Two-dimensional He, antisymmetric: a lower bound from the local energy, built term by term

Electrons 1 and 2 move in the xy plane around a fixed nucleus of charge 2. Their distances from it are a and b, and from each other u, and ∇ acts on the coordinates of both. E is the lowest level with orbital angular momentum 0 whose spatial wave function is antisymmetric in 1 and 2 and even under y → −y. In atomic units
  H = −∇²/2 + V, with V = −2/a − 2/b + 1/u.
A large variational calculation gives E ≈ −8.2960 (computed), and the continuum for this symmetry starts at −8. The task is to prove a lower bound without a basis set.

Use Hylleraas's coordinates s = a + b, t = a − b and u. Let p = ab, and let c = (a² + b² − u²)/(2ab) be the cosine of the angle at the nucleus. So V = 1/u − 2s/p, and the configurations are |t| ≤ u ≤ s. The lowest state is unique and has no nodes beyond those that its symmetry forces, so it is χ times a function of s, t and u that is even in t, where χ = st. As ∇²χ = 0, ∇²(χf) = χΔf, where Δf = ∇²f + 2∇χ·∇f/χ. Then
  |∇s|² = 2, |∇t|² = 2, |∇u|² = 2, ∇s·∇t = 0, ∇s·∇u = s(1 − c)/u, ∇t·∇u = t(1 + c)/u, Δs = 4/s + s/p, Δt = 4/t − t/p, Δu = 6/u.

The local energy of φ = χ exp(−S) is
  W = Hφ/φ = V + ΔS/2 − |∇S|²/2.
For any state ψ of this form, integration by parts gives ⟨ψ|H − W|ψ⟩ = ∫|∇ψ − ψ∇φ/φ|²/2 ≥ 0, so E ≥ inf W (Barta's inequality). Here S must be finite inside the region. It may have cusps, but no kink across a surface, which would add a delta function to W. W is concave in the coefficients of S, so optimizing them is a convex problem with one constraint for each configuration, and only a few constraints are active. Adding a multiple of f to S changes W at the rate Δf/2 − ∇S·∇f. It can raise the best bound by at most its coefficient times the sum of these rates, weighted by the active constraints' Lagrange multipliers. Limits are for ε → 0⁺. Where W diverges, the constraint is that its leading coefficient is not negative, and the rates are those of that coefficient. The rates use the printed coefficients. Multipliers and optimized values are only computed. The multipliers add up to 1, apart from those where W diverges, and negligible ones are left out. “Proved” means that W ≥ the bound, with its denominators cleared, was verified rigorously for all configurations by Bernstein subdivision. Proved bounds are rounded down, and the gaps and their percentages come from the bounds and E as printed.

Start with S = αs + βu, for which
  W = 2α/s + (3β + 1)/u − α² − β² − αβs(1 − c)/u + (α − 4)s/(2p).
With β = 0 and α = 4, E ≥ −16 is proved, which leaves a gap of 7.7 to the computed E.
At the optimum, the active constraints are:
  (1) s = 2/ε, t = 1/ε, u = 1/ε (both far away, in line on the same side of the nucleus): W → −α² − β², multiplier 1
  (2) s = 1 + ε, t = 1, u = 1 (electron 2 at the nucleus, in line on the same side of the nucleus): εW → α − 4, multiplier 8

Each new term comes from a scan of simple ones, with constants sized from the variational wave function. Every candidate in turn is added, with all the coefficients roughly optimized, and one is picked by how much of the gap it closes, with a penalty for a long Δf. The other candidates shown are sampled afterwards, favouring those that gain, but leaving out any that beat it or nearly tie. Pairs of the candidates shown are tried too, though some may be skipped. A pair is kept only if it looks clearly better than those tried that include the term picked and have no tiny coefficient. The search also tries dropping a term that it added earlier, or changing any constant in it. These tries are reported only when they are adopted.

Round 1. About 90 candidates are tried for a term γf, including these:
  f = t²/u, Δf = −2t²(3 + 2c)/u³ + 12/u − 2t²/(up).
  f = t⁴/(3 + s)³, Δf = 40t²/(3 + s)³ − 4t⁴/(p(3 + s)³) − 12t⁴/(s(3 + s)⁴) − 3st⁴/(p(3 + s)⁴) + 24t⁴/(3 + s)⁵.
  f = t²/(s + u), Δf = 12/(s + u) − 2t²/(p(s + u)) − 4t²/(s(s + u)²) − 2t²(5 + 2c)/(u(s + u)²) − st²/(p(s + u)²) + 4st²(1 − c)/(u(s + u)³) + 8t²/(s + u)³.
  f = t⁴/(1 + s)³, Δf = 40t²/(1 + s)³ − 4t⁴/(p(1 + s)³) − 12t⁴/(s(1 + s)⁴) − 3st⁴/(p(1 + s)⁴) + 24t⁴/(1 + s)⁵.
  f = ln(2 + a) + ln(2 + b), Δf = 1/(a(2 + a)) + 2/(s(2 + a)) + 2/(t(2 + a)) − 1/(2 + a)² + 1/(b(2 + b)) + 2/(s(2 + b)) − 2/(t(2 + b)) − 1/(2 + b)².
With all the coefficients optimized again:
  f | rates at (1), (2) | weighted sum | best γ | bound
  t²/u | 0, −2 | −16 | −0.11 | −14.3
  t⁴/(3 + s)³ | 1.5, −0.074 | 0.91 | no gain (meaning under about 1% of what is left to gain)
  t²/(s + u) | 0.89, −1.3 | −9.5 | −0.94 | −10.3
  t⁴/(1 + s)³ | 1.5, −0.69 | −4.0 | no gain
  ln(2 + a) + ln(2 + b) | 0, 0.5 | 4 | 9.6 | −9.5
Keep ln(2 + a) + ln(2 + b), so that S = αs + βu + γ(ln(2 + a) + ln(2 + b)).
With γ = 10, β = −0.005 and α = −0.8, E ≥ −9.54 is proved, which leaves a gap of 1.2.
At the optimum, the active constraints are:
  (1) s = 2.65, t = 2.43, u = 2.43 (in line on the same side of the nucleus): multiplier 0.55
  (2) s = 2.49, t = 2.27, u = 2.49 (in line on opposite sides of the nucleus): multiplier 0.45

Round 2. About 90 candidates are tried for a term δf, including these:
  f = u/(3 + s), Δf = 6/(u(3 + s)) − 2s(1 − c)/(u(3 + s)²) − 4u/(s(3 + s)²) − su/(p(3 + s)²) + 4u/(3 + s)³.
  f = u³/(1 + s)², Δf = 30u/(1 + s)² − 12su(1 − c)/(1 + s)³ − 8u³/(s(1 + s)³) − 2su³/(p(1 + s)³) + 12u³/(1 + s)⁴.
  f = u²/s, Δf = 4(3 + c)/s − u²/(sp).
  f = s²/(10 + s), Δf = 12/(10 + s) + 2s²/(p(10 + s)) − 12s/(10 + s)² − s³/(p(10 + s)²) + 4s²/(10 + s)³.
  f = t²/(10 + s)³, Δf = 12/(10 + s)³ − 2t²/(p(10 + s)³) − 12t²/(s(10 + s)⁴) − 3st²/(p(10 + s)⁴) + 24t²/(10 + s)⁵.
  f = t²/(s + u).
  f = u/(10 + s), Δf = 6/(u(10 + s)) − 2s(1 − c)/(u(10 + s)²) − 4u/(s(10 + s)²) − su/(p(10 + s)²) + 4u/(10 + s)³.
With all the coefficients optimized again:
  f | rates at (1), (2) | weighted sum | best δ | bound
  u/(3 + s) | 0.68, −0.81 | 0.0095 | no gain
  u³/(1 + s)² | 6.5, −6.4 | 0.70 | no gain
  u²/s | 8.2, −8.6 | 0.64 | 0.16 | −9.46
  s²/(10 + s) | 0.16, 0.16 | 0.16 | 0.67 | −9.46
  t²/(10 + s)³ | −0.0013, −0.0012 | −0.0013 | −62 | −9.44
  t²/(s + u) | −1.6, 0.67 | −0.58 | −0.90 | −9.02
  u/(10 + s) | 0.30, −0.35 | 0.0075 | no gain
Keep t²/(s + u), so that S = αs + βu + γ(ln(2 + a) + ln(2 + b)) + δt²/(s + u).
With δ = −0.9, γ = 3, β = −0.25 and α = 1.5, E ≥ −9.05 is proved, which leaves a gap of 0.75.
At the optimum, the active constraints are:
  (1) s = 3.08, t = 2.85, u = 2.96 (86° apart as seen from the nucleus): multiplier 0.85
  (2) s = 2.33, t = 2.15, u = 2.33 (in line on opposite sides of the nucleus): multiplier 0.12
  (3) s = 0.52, t = 0, u = 0.12 (27° apart as seen from the nucleus): multiplier 0.03

Round 3. About 90 candidates are tried for a term ηf, including these:
  f = st²/(5 + s² + t²), Δf = 12s/(5 + s² + t²) + 4t²/(s(5 + s² + t²)) − st²/(p(5 + s² + t²)) − 48st²/(5 + s² + t²)² − 2s³t²/(p(5 + s² + t²)²) + 2st⁴/(p(5 + s² + t²)²) + 16s³t²/(5 + s² + t²)³ + 16st⁴/(5 + s² + t²)³.
  f = t²/(1 + s), Δf = 12/(1 + s) − 2t²/(p(1 + s)) − 4t²/(s(1 + s)²) − st²/(p(1 + s)²) + 4t²/(1 + s)³.
  f = u³/(1 + s)³, Δf = 30u/(1 + s)³ − 18su(1 − c)/(1 + s)⁴ − 12u³/(s(1 + s)⁴) − 3su³/(p(1 + s)⁴) + 24u³/(1 + s)⁵.
  f = t⁴/s³, Δf = 40t²/s³ + 12t⁴/s⁵ − 7t⁴/(s³p).
  f = ln(3 + t²), Δf = 12/(3 + t²) − 2t²/(p(3 + t²)) − 8t²/(3 + t²)².
  f = u²/(3 + s)², Δf = 16/(3 + s)² − 8s(1 − c)/(3 + s)³ − 8u²/(s(3 + s)³) − 2su²/(p(3 + s)³) + 12u²/(3 + s)⁴.
  f = ln(0.5 + a) + ln(0.5 + b), Δf = 1/(a(0.5 + a)) + 2/(s(0.5 + a)) + 2/(t(0.5 + a)) − 1/(0.5 + a)² + 1/(b(0.5 + b)) + 2/(s(0.5 + b)) − 2/(t(0.5 + b)) − 1/(0.5 + b)².
With all the coefficients optimized again:
  f | rates at (1), (2), (3) | weighted sum | best η | bound
  st²/(5 + s² + t²) | −0.67, −1.0, 0.59 | −0.67 | −0.49 | −8.85
  t²/(1 + s) | −0.45, −2.3, 3.9 | −0.54 | −0.067 | −9.00
  u³/(1 + s)³ | 0.22, −2.2, 0.49 | −0.062 | no gain
  t⁴/s³ | 3.8, −0.88, 0 | 3.1 | 0.063 | −8.89
  ln(3 + t²) | −0.55, −1.2, 2 | −0.55 | −0.32 | −8.89
  u²/(3 + s)² | 0.018, −0.78, 0.62 | −0.060 | −0.42 | −9.00
  ln(0.5 + a) + ln(0.5 + b) | −0.95, 1.1, −0.63 | −0.69 | −0.73 | −8.70
Keep ln(0.5 + a) + ln(0.5 + b), so that S = αs + βu + γ(ln(2 + a) + ln(2 + b)) + δt²/(s + u) + η(ln(0.5 + a) + ln(0.5 + b)).
With η = −0.7, δ = −0.9, γ = 7, β = −0.214 and α = 0.775, E ≥ −8.71 is proved, which leaves a gap of 0.41.

So far, S = 0.775s − 0.214u + 7(ln(2 + a) + ln(2 + b)) − 0.9t²/(s + u) − 0.7(ln(0.5 + a) + ln(0.5 + b))
gives E ≥ −8.71. The gap is 5.4% of the first one, and 140% of the binding energy. Optimized, all the terms give −8.70, and leaving out one that was added earlier would give:
  without ln(2 + a) + ln(2 + b): −9.59
  without t²/(s + u): −9.04

The search went further. Those steps are left out, as each gained little or was not proved, but they did lead to a better bound. The best one proved is E ≥ −8.62, which leaves a gap of 0.32, and comes from
  S = 0.56s − 0.134u + 7.4(ln(2 + a) + ln(2 + b)) − 0.53t²/(s + u) − 0.7(ln(0.5 + a) + ln(0.5 + b)) − 0.4st²/(s² + t²) − 0.04t⁴/s³.